Proving the ground-state spin of a seven-site cluster with nine bonds as a hopping varies

The seven sites have one orbital each, and the nine bonds are 1–2–3, 4–5–6–7, 1–3, 1–6, 2–4 and 2–5. The Hamiltonian is H = −Σ tᵢⱼhᵢⱼ + U Σ nᵢ↑nᵢ↓, where hᵢⱼ = Σσ (c†ᵢσ cⱼσ + h.c.) hops along a bond. The hopping tᵢⱼ is 1.5 on 1–2 and 2–5, and 1 on the other bonds, with U = 4.

Let H(λ) be this Hamiltonian with the hopping on 1–3 and 4–5 multiplied by λ. E(S) is the finite model's lowest energy with seven electrons and total spin S. Which spin is lowest at each point of 0.2 ≤ λ ≤ 0.8?

Lower bounds are rounded down, intervals where the spin is proved are rounded inwards, and those that contain a crossing outwards. Percentages come from the printed intervals.

Values on a grid prove nothing in between, but each E is a minimum of functions linear in λ, and so is concave. It therefore lies above the chord through any two lower bounds, between their points, and below the straight line ⟨H(λ)⟩ of any one trial state, whose slope is that state's hopping energy on the scaled bonds per unit λ. The lower bounds below come from verified Cholesky factorizations (the numbers of multiplets are 784 for S = 1/2 and 392 for S = 3/2; 0.6 s in all), and the lines from the lowest state at each point, rounded upwards.

λ | E(1/2) ≥ | line above E(1/2) | E(3/2) ≥ | line above E(3/2) | other spins ≥
0.2 | −4.1353 | −4.0843 − 0.2543λ | −4.3236 | −4.3165 − 0.035λ | −3.2837
0.45 | −4.3026 | −3.8228 − 1.066λ | −4.3380 | −4.3018 − 0.0801λ | −3.3015
0.483 | −4.3388 | −3.7946 − 1.1265λ | −4.3407 | −4.2989 − 0.0863λ | −3.3049
0.8 | −4.7738 | −3.5065 − 1.584λ | −4.3779 | −4.258 − 0.1496λ | −3.3529

The lines above E(3/2) from λ = 0.2 and 0.45 meet at λ ≈ 0.326, at a height of −4.3279. The nearest rival chord, under E(1/2), is at −4.2196 there and clears both ends too, so S = 3/2 on that whole interval. The points were chosen one at a time, each near the middle of a long stretch that was still open. Using every interval's chords and the lines from its two ends, they decide this much:

point added | proved | share of the range left open
0.2 and 0.8 | S = 3/2 on (0.2, 0.382); S = 1/2 on (0.535, 0.8) | 26%
0.45 | S = 3/2 on (0.2, 0.477); S = 1/2 on (0.488, 0.8) | 1.8%
0.483 | S = 3/2 on (0.2, 0.4843); S = 1/2 on (0.485, 0.8) | 0.12%

The quartet and the doublet cross somewhere in 0.4843 ≤ λ ≤ 0.4850. At λ = 0.483 their lines' slopes are −0.0863 and −1.1265, so raising λ favours the doublet.